Moments of a positive wave function for a linear rotor in an axial field

(a) A linear rotor has H = L² + V with V = 4 cos²θ, in units of its rotational constant. E₀ is its lowest energy with L_z = 1. Enclose E₀ by the method of Handy and Bessis, with no trial state.
(b) As in (a), with V = 10 cos²θ.

Bounds are rounded outwards (lower ones down, upper ones up). Gaps and percentages come from the rounded numbers as printed.

(a) Writing ψ = f(θ) sin θ e^(iϕ) turns H into −∇² + V on f, where ∇²f = f″ + 3f′ cot θ, with weight sin³θ, and V gains the constant 2. With c = cos θ ∈ [−1, 1] and the constant 2 included, V = 4c² + 2.

The lowest eigenfunction f is positive, so μₙ = (c²ⁿ, f) are moments of a positive measure; set μ₀ = 1. Moving H onto the test function gives Eμₙ = (Hc²ⁿ, f), which fixes each next moment.

Eμ₀ = 2μ₀ + 4μ₁ gives μ₁ = (E − 2)/4. As c² ≥ 0, μ₁ ≥ 0, that is E ≥ 2. As 1 − c² ≥ 0, μ₀ − μ₁ ≥ 0, that is E ≤ 6.

Eμ₁ = −2μ₀ + 12μ₁ + 4μ₂ gives μ₂ = (E² − 14E + 32)/16. As c²(1 − c²) ≥ 0, μ₁ − μ₂ ≥ 0, that is −E² + 18E − 40 ≥ 0. Its real zeros are near 2.5969 and 15.4. It is negative on [2, 2.59], so E₀ > 2.59. By Cauchy–Schwarz, μ₀μ₂ − μ₁² ≥ 0, that is E ≤ 2.8.

Eμ₂ = −12μ₁ + 30μ₂ + 4μ₃ gives μ₃ = (E³ − 44E² + 500E − 1056)/64. By Cauchy–Schwarz with weight c², μ₁μ₃ − μ₂² ≥ 0, that is −9E³ + 164E² − 580E + 544 ≥ 0. Its real zeros are near 1.59, 2.732117 and 13.9. It is negative on [2.59, 2.7321], so E₀ > 2.7321. By Cauchy–Schwarz with weight 1 − c², (μ₀ − μ₁)(μ₂ − μ₃) − (μ₁ − μ₂)² ≥ 0, that is −9E³ + 220E² − 1540E + 2752 ≥ 0. Its real zeros are near 2.738017, 8.38 and 13.3. It is negative on [2.7381, 2.8], so E₀ < 2.7381.

Eμ₃ = −30μ₂ + 56μ₃ + 4μ₄ gives μ₄ = (E⁴ − 100E³ + 3084E² − 30736E + 62976)/256. By Cauchy–Schwarz with weight c² − c⁴, (μ₁ − μ₂)(μ₃ − μ₄) − (μ₂ − μ₃)² ≥ 0, that is −13E⁵ + 878E⁴ − 19916E³ + 182024E² − 601216E + 643072 ≥ 0. Its real zeros are near 2.47, 2.734051, 13.9, 16.6 and 31.9. It is negative on [2.7321, 2.734], so E₀ > 2.734. By Cauchy–Schwarz with weight c⁴, μ₂μ₄ − μ₃² ≥ 0, that is −13E⁵ + 790E⁴ − 15500E³ + 124520E² − 404608E + 450048 ≥ 0. Its real zeros are near 2.734161, 3.11, 9.20, 13.9 and 31.8. It is negative on [2.7342, 2.7381], so E₀ < 2.7342.

So 2.734000 ≤ E₀ ≤ 2.734200, a gap of 0.0073% of the height above the bottom of the well. Numerically (uncertified) E₀ ≈ 2.7341110. On the same scale the lower bounds 2.000000, 2.590000, 2.732100 and 2.734000 miss it by 27%, 5.3%, 0.074% and 0.0041%, and the upper bounds 6.000000, 2.800000, 2.738100 and 2.734200 by 119%, 2.4%, 0.15% and 0.0033%.

(b) With c = cos θ ∈ [−1, 1] and the constant 2 included, V = 10c² + 2.

Eμ₀ = 2μ₀ + 10μ₁ gives μ₁ = (E − 2)/10. As c² ≥ 0, μ₁ ≥ 0, that is E ≥ 2. As 1 − c² ≥ 0, μ₀ − μ₁ ≥ 0, that is E ≤ 12.

Eμ₁ = −2μ₀ + 12μ₁ + 10μ₂ gives μ₂ = (E² − 14E + 44)/100. As c²(1 − c²) ≥ 0, μ₁ − μ₂ ≥ 0, that is −E² + 24E − 64 ≥ 0. Its real zeros are near 3.0557 and 20.9. It is negative on [2, 3.05], so E₀ > 3.05. By Cauchy–Schwarz, μ₀μ₂ − μ₁² ≥ 0, that is E ≤ 4.

Eμ₂ = −12μ₁ + 30μ₂ + 10μ₃ gives μ₃ = (E³ − 44E² + 584E − 1560)/1000. By Cauchy–Schwarz with weight c², μ₁μ₃ − μ₂² ≥ 0, that is −9E³ + 194E² − 748E + 592 ≥ 0. Its real zeros are near 1.08, 3.62148 and 16.9. It is negative on [3.05, 3.621], so E₀ > 3.621. By Cauchy–Schwarz with weight 1 − c², (μ₀ − μ₁)(μ₂ − μ₃) − (μ₁ − μ₂)² ≥ 0, that is −9E³ + 334E² − 3808E + 9952 ≥ 0. Its real zero is near 3.68770. It is negative on [3.688, 4], so E₀ < 3.688.

Eμ₃ = −30μ₂ + 56μ₃ + 10μ₄ gives μ₄ = (E⁴ − 100E³ + 3348E² − 38464E + 100560)/10000. By Cauchy–Schwarz with weight c² − c⁴, (μ₁ − μ₂)(μ₃ − μ₄) − (μ₂ − μ₃)² ≥ 0, that is −13E⁵ + 1064E⁴ − 30032E³ + 340856E² − 1363648E + 1717120 ≥ 0. Its real zeros are near 2.56, 3.642308, 16.7, 24.8 and 34.1. It is negative on [3.621, 3.6423], so E₀ > 3.6423. By Cauchy–Schwarz with weight c⁴, μ₂μ₄ − μ₃² ≥ 0, that is −13E⁵ + 844E⁴ − 17612E³ + 154016E² − 639088E + 995520 ≥ 0. Its real zeros are near 3.645237, 16.7 and 34.4. It is negative on [3.6453, 3.688], so E₀ < 3.6453.

So 3.6423 ≤ E₀ ≤ 3.6453, a gap of 0.082% of the height above the bottom of the well. Numerically (uncertified) E₀ ≈ 3.64390. On the same scale the lower bounds 2.0000, 3.0500, 3.6210 and 3.6423 miss it by 45%, 16%, 0.63% and 0.044%, and the upper bounds 12.0000, 4.0000, 3.6880 and 3.6453 by 229%, 9.8%, 1.2% and 0.038%.